Lehmann's bounds on two ¹Σ⁺ levels of BeH₂⁴⁺ (line, R = 0.8 bohr)

Two electrons move in the continuum around fixed nuclei: Be, H(1) and H(2) lie on a line in that order, with spacing R, where R = 0.8. In atomic units Ĥ = h₁ + h₂ + 1/r₁₂, with h = −∇²/2 − 4/r_Be − 1/r_H(1) − 1/r_H(2). Energies omit the nuclear repulsion, 1/0.8 + 4/0.8 + 4/1.6 = 8.75. The point group is C∞v, of whose rotations about the z axis only multiples of 45° are used to sort the states. In the sector ¹Σ⁺ (totally symmetric), the levels are E₀ ≤ E₁ ≤ …, with each multiplet counted once. Enclose the lowest few together.

Energy bounds are rounded outwards (lower ones and ρ down, upper ones up), and certified gaps are rounded up. The height above E₀ and its percentage come from the printed bounds.

The states of h below −0.87 are counted by the eigenvalues above 1 of its Birman–Schwinger kernel. Expanding that in 1950 Sturmians, with a bound on the rest, shows that eigenvalue number 31 is at most 0.958, so there are only 30: 10×σ + 6×π + 3×δ + φ. Gaussian orbitals |i⟩ approximate those, and 6×σ + 3×π + δ more allow for correlation. Bounds on their residuals prove h ≥ Σ eᵢ|i⟩⟨i| − 0.87(1 − P), where P projects on all 44. These are the main ones used below, with their radius about the centre of charge, their mean inverse distance from each kind of centre (which shows where they sit) and their e:

orbital | √⟨r²⟩ | ⟨1/r_Be⟩ | ⟨1/r_H(1)⟩ | ⟨1/r_H(2)⟩ | e
1σ | 0.567 | 3.98 | 1.31 | 0.64 | −9.909
2σ | 0.976 | 1.19 | 1.82 | 1.27 | −4.608
3σ | 1.56 | 1.08 | 0.71 | 0.48 | −3.083
4σ | 1.7 | 0.82 | 0.90 | 1.21 | −2.457
5σ | 2.2 | 0.59 | 0.71 | 0.57 | −1.982
6σ | 3.1 | 0.52 | 0.40 | 0.31 | −1.527
7σ | 3.4 | 0.41 | 0.44 | 0.53 | −1.277

Without repulsion a configuration has its bare energy, the sum of its e. A state with an electron outside P is only known to lie above −9.909 − 0.87 = −10.779, a ceiling on every bound from these orbitals. Bazley's projection restores part of the repulsion: by Cauchy–Schwarz, 1/r₁₂ is at least the operator that is (Q r₁₂ Q)⁻¹ on a set Q of configurations and 0 elsewhere, so that replacement lowers every level.

Alone in Q, a configuration is lifted by 1/⟨r₁₂⟩, which is less than its true ⟨1/r₁₂⟩, while the others stay at their bare energies. The lowest few are:

sector | configuration | bare | ⟨r₁₂⟩ | bare + 1/⟨r₁₂⟩ | ⟨1/r₁₂⟩
¹Σ⁺ | (1σ)² | −9.909 − 9.909 = −19.818 | 0.5489 | −18.00 | 2.49
¹Σ⁺ | 1σ 2σ | −9.909 − 4.608 = −14.517 | 1.131 | −13.63 | 1.21
¹Σ⁺ | 1σ 3σ | −9.909 − 3.083 = −12.992 | 1.342 | −12.25 | 1.04
¹Σ⁺ | 1σ 4σ | −9.909 − 2.457 = −12.366 | 1.775 | −11.80 | 0.809
¹Σ⁺ | 1σ 5σ | −9.909 − 1.982 = −11.891 | 2.143 | −11.42 | 0.589
¹Σ⁺ | 1σ 6σ | −9.909 − 1.527 = −11.436 | 2.788 | −11.08 | 0.507
¹Σ⁺ | 1σ 7σ | −9.909 − 1.277 = −11.186 | 3.419 | −10.89 | 0.404

That projection supplies a ρ ≤ Eₙ. Take the lowest n Ritz functions ψ of K correlated Gaussians, with upper bounds λ and residuals r = (Ĥ − λ)ψ. If their matrix of (Ĥ − x)(Ĥ − ρ) has k negative eigenvalues, then at least k levels lie between x and ρ, so Eₙ₋ₖ > x. That is Lehmann's bound. Even with half its kinetic energy, h is certified to stay above −18.8. So with T the electrons' kinetic energy and any s > 0, Ĥ + c ≥ (T + s)/2 for c = 37.6 + s/2. Dividing the product by Ĥ + c gives a weighted bound, in which (ρ + c)μ takes the place of ‖r‖² when x is near λ, for a certified μ ≥ 2⟨r|(T + s)⁻¹|r⟩. For comparison, "one by one" estimates the gap from applying that to single functions from the top down, each taking as its ρ the better of the result for the level above and Bazley's bound on it.

¹Σ⁺ has 16·17/2 (σ⊗σ) + 9·10/2 (π⊗π) + 4·5/2 (δ⊗δ) + 1·2/2 (φ⊗φ) = 192 configurations. With Q made from the lowest orbitals:

orbitals | size of Q | E₀ ≥ | E₁ ≥ | E₂ ≥
1 | 1 | −17.997 | −14.517 | −12.992
2 | 3 | −17.964 | −13.603 | −12.992
4 | 4 | −17.958 | −13.601 | −12.992
5 | 7 | −17.926 | −13.596 | −12.366
8 | 13 | −17.911 | −13.557 | −12.207
13 | 22 | −17.905 | −13.546 | −12.203
18 | 47 | −17.892 | −13.537 | −12.176
30 | 83 | −17.886 | −13.534 | −12.167
37 | 134 | −17.835 | −13.497 | −12.133
44 | 192 | −17.632 | −13.447 | −12.079

Take n = 2, ρ = −12.079, s = 10 and c = 42.6. In brackets is each Ritz value's gap to its weighted lower bound, with both rounded outwards:

K | λ₀ | λ₁ | seconds
8 | −17.395 (1.171) | −13.244 (5.007) | 0.5
16 | −17.458 (0.249) | −13.361 (1.646) | 0.9
32 | −17.474 (0.039) | −13.397 (0.373) | 1.8
64 | −17.4771 (0.0053) | −13.404 (0.046) | 4.5
128 | −17.47748 (0.00047) | −13.4050 (0.0037) | 14
256 | −17.477509 (0.000054) | −13.40511 (0.00048) | 53

At K = 256, the certified gaps compare with the estimates from the matrix's diagonal alone:

level | ‖r‖²/(ρ − λ) | unweighted gap | μ(ρ + c)/(ρ − λ) | weighted gap | one by one
E₀ | 1.59/5.398509 ≈ 0.29 | 0.30 | 9.50×10⁻⁶·30.521/5.398509 ≈ 5.4×10⁻⁵ | 0.000054 | 6.8×10⁻⁵
E₁ | 1.42/1.32611 ≈ 1.1 | 1.1 | 2.05×10⁻⁵·30.521/1.32611 ≈ 0.00047 | 0.00048 | 0.00047

level | leading configurations (uncertified) | best enclosure | height above E₀
E₀ | (1σ)² 98% | [−17.477563, −17.477509] | —
E₁ | 1σ 2σ 95% | [−13.40559, −13.40511] | [4.071919, 4.072453] (±0.0066%)